Weighted cluster bounds for the extended Hubbard model on the stub chain at n = 2/3

Spin-½ electrons move on an infinite one-dimensional lattice with sites A, B and C in each cell. Each cell's bonds, with the far end's cell offset in brackets, are of two types:
  α (backbone): A–B, B–A(1), with t = 1, V = 3
  β (stubs): A–C, with t = 0.5, V = 1.5
Coordination numbers are 3 for A, 2 for B, and 1 for C.

  H = Σ_bonds [−t T_ij + V n_i n_j] + Σ_sites U d_i,

with T_ij = Σ_σ (c†_iσ c_jσ + h.c.), n_i = n_i↑ + n_i↓ and d_i = n_i↑ n_i↓. Here U = 6. There are n = 2/3 electrons per site, or 2 per cell, and e is the ground-state energy per site. How well do clusters of 2 to 8 sites bound e from below?

Bounds are rounded outwards (lower ones down, upper ones up), and levels are rounded down unless marked “about”. Unless stated otherwise, gaps and percentages come from the printed numbers.

Single bonds. Sharing each site's terms equally among its bonds writes H − μ Σ n_i, with μ = 3.6, as a sum of two-site operators h.
  α, 2 per cell (1 = A, 2 = B): h = −T_12 + 3 n_1 n_2 + 2 d_1 + 3 d_2 − 1.2 n_1 − 1.8 n_2. Its covalent and two ionic singlets form [[0, −√2, −√2], [−√2, −0.4, 0], [−√2, 0, −0.6]]. With N = 0 to 4 electrons the lowest levels are 0, −1.5 − 0.1√109 ≥ −2.5441, −2.2688, 4 − 0.2√26 ≥ 2.9801 and 11.
  β, 1 per cell (1 = A, 2 = C): h = −0.5 T_12 + 1.5 n_1 n_2 + 2 d_1 + 6 d_2 − 1.2 n_1 − 3.6 n_2. Its covalent and two ionic singlets form [[−3.3, −0.5√2, −0.5√2], [−0.5√2, −0.4, 0], [−0.5√2, 0, −1.2]]. The levels are 0, −3.7, −3.6571, −0.2 − 0.1√89 ≥ −1.1434 and 4.4.
A cell has ⟨Σ n_i⟩ = 2, so e ≥ [2 × (−2.5441) − 3.7 + 3.6 × 2]/3 = −0.5294.

Upper bounds come from trial states. Uncorrelated sites, filled at random so as to minimize just the on-site terms, have energy 10/9. A Hartree–Fock state (local spins up to 0.50, a net spin of 0.15 per site) gives e ≤ −0.15819. Matrix-product states of bond dimension 16, 40 and 100 give e ≤ −0.16444, −0.16460 and −0.16462. A gap is the distance from a lower bound to −0.16462, relative to the energy 10/9 + 0.16462 ≈ 1.27573 gained over the uncorrelated sites.

Anderson's clusters. Averaging a ground state over the lattice's symmetries keeps its energy and gives equivalent terms equal means. So if a cluster operator h has the same total coefficient, for each type of term, as one cell of H − μ Σ n_i, then 3e − 2μ = ⟨h⟩, which is at least the lowest level λ of h over all sectors of particle number and Sᶻ. Each bound has its own best μ, and a cluster's means refer to a mixture of the lowest states of h with the right density. The table gives the lower bound on e when each total is shared equally, and when the shares are optimized. Sites are named by position, so B1 is site B of cell 1.
row | sites | shape | bonds | largest sector | equal weights | optimized | gap | seconds
(a) | A0 B0 C0 | path | 1α 1β | 9 | −0.49643 | −0.49643 | 26% | <0.1
(b) | B0 A1 B1 C1 | star | 2α 1β | 36 | −0.20697 | −0.20697 | 3.3% | <0.1
(c) | A0 B0 A1 B1 C1 | tree | 3α 1β | 100 | −0.33016 | −0.19835 | 2.6% | 0.2
(d) | A0 B0 A1 B1 C1 A2 | tree | 4α 1β | 400 | −0.25877 | −0.17789 | 1.0% | 0.4
(e) | A0 B0 A1 B1 C1 A2 B2 | tree | 5α 1β | 1225 | −0.28893 | −0.17494 | 0.81% | 2
(f) | B0 A1 B1 C1 A2 B2 C2 | tree | 4α 2β | 1225 | −0.18719 | −0.17191 | 0.57% | 1
(g) | B0 A1 B1 A2 B2 C2 A3 B3 | tree | 6α 1β | 4900 | −0.24196 | −0.17314 | 0.67% | 11
With equal weights (c), (d), (e) and (g) each lose to some smaller cluster. Optimized, (d) with 6 sites beats every equal-weight row.

Number the sites as listed, from 1. Row (c) has bonds α 12 23 34, β 35. Its optimized weights, at μ = 2.36, round to
  h = −0.32 T_12 − 1.03 T_23 − 0.65 T_34 − 0.5 T_35 + 0.22 d_1 + 5.78 d_3 + 5.45 d_2 + 0.55 d_4 + 6 d_5 + 0.75 n_1 n_2 + 2.93 n_2 n_3 + 2.32 n_3 n_4 + 1.5 n_3 n_5 − 0.52 n_1 − 1.84 n_3 − 1.81 n_2 − 0.55 n_4 − 2.36 n_5.
With 0, 1, 2, … electrons the lowest levels are about 0.00, −3.14, −4.92, −5.315, −5.316, −5.17, −4.49, −0.87, 4.05, 16.19, 33.84. The proved minimum gives e ≥ [−5.31570 + 2.36 × 2]/3 ≥ −0.19857. A separate certificate, not shown, has less rounded coefficients, and its own minimum over all particle numbers gives −0.19835.

Row (d) has bonds α 12 23 34 46, β 35. Its optimized weights, at μ = 3, round to
  h = −0.45(T_12 + T_46)/2 − 1.55(T_23 + T_34)/2 − 0.5 T_35 + 1.49(d_1 + d_6)/2 + 4.51 d_3 + 6(d_2 + d_4)/2 + 6 d_5 + 1.7(n_1 n_2 + n_4 n_6)/2 + 4.3(n_2 n_3 + n_3 n_4)/2 + 1.5 n_3 n_5 − 1.3(n_1 + n_6)/2 − 1.7 n_3 − 3(n_2 + n_4)/2 − 3 n_5.
The levels are about 0.00, −3.28, −5.28, −6.534, −6.531, −6.46, −5.73, −4.57, −1.85, 1.61, 5.11, 15.39, 30.00. The proved minimum gives e ≥ [−6.53405 + 3 × 2]/3 ≥ −0.17802. A separate certificate with less rounded coefficients gives −0.17789.

Row (f) has bonds α 12 23 35 56, β 24 57. In its certificate, at μ = 1.87, h is the sum over rows of the coefficient times the average of the operators.
operators | equal share | mean at equal shares (uncertified) | optimized coefficient, rounded
T_ij on α bonds, total −2:
  T_12, T_56 | 1/2 | 0.60 | −0.7
  T_23, T_35 | 1/2 | 0.50 | −1.3
d_i on B, total 6:
  d_1, d_6 | 2/3 | 0.005 | 0.81
  d_3 | 1/3 | 0.01 | 5.19
n_i n_j on α bonds, total 6:
  n_1 n_2, n_5 n_6 | 1/2 | 0.06 | 2.26
  n_2 n_3, n_3 n_5 | 1/2 | 0.06 | 3.74
n_i on B, total −1.87:
  n_1, n_6 | 2/3 | 0.88 | −0.18
  n_3 | 1/3 | 0.79 | −1.69
The terms that leave no choice add −0.5(T_24 + T_57)/2 + 6(d_2 + d_5)/2 + 6(d_4 + d_7)/2 + 1.5(n_2 n_4 + n_5 n_7)/2 − 1.87(n_2 + n_5)/2 − 1.87(n_4 + n_7)/2.
The levels are about 0.00, −2.34, −3.32, −4.12, −4.255, −4.256, −3.93, −3.55, −1.52, 0.55, 3.44, 9.26, 16.56, 25.34, 36.78. The proved minimum gives e ≥ [−4.25582 + 1.87 × 2]/3 = −0.17194. A separate certificate with less rounded coefficients gives −0.17191. Equal weights let ⟨T_12⟩ exceed ⟨T_23⟩ by 0.10, and the optimum brings both to about 0.50.

Reweighting (f) gains 0.01528, or 68% of its gap at equal weights. By the unrounded bounds of separate runs, reweighting only n_i gives 25% of that gain, only T_ij gives 20%, only d_i gives 1% and only n_i n_j gives under 1%. Reweighting all but n_i gives 56%, all but T_ij gives 89%, all but d_i gives 52% and all but n_i n_j gives 97%.

The gap 0.00729 of (f) splits among the terms of H by the difference of their uncertified means:
term | coefficient per site | mean in the bound | in the best trial state | part of the gap
T_ij on α bonds | −2/3 | 0.49826 | 0.45360 | 0.0298
T_ij on β bonds | −1/6 | 0.19763 | 0.17577 | 0.0036
d_i on A | 2 | 0.00429 | 0.00324 | −0.0021
d_i on B | 2 | 0.00570 | 0.00359 | −0.0042
d_i on C | 2 | 0.00098 | 0.00040 | −0.0012
n_i n_j on α bonds | 2 | 0.05484 | 0.05042 | −0.0088
n_i n_j on β bonds | 0.5 | 0.12317 | 0.10355 | −0.0098

Result: −0.17191 ≤ e ≤ −0.16462, a gap of 0.57%. The lower bound comes from the separate certificate for row (f).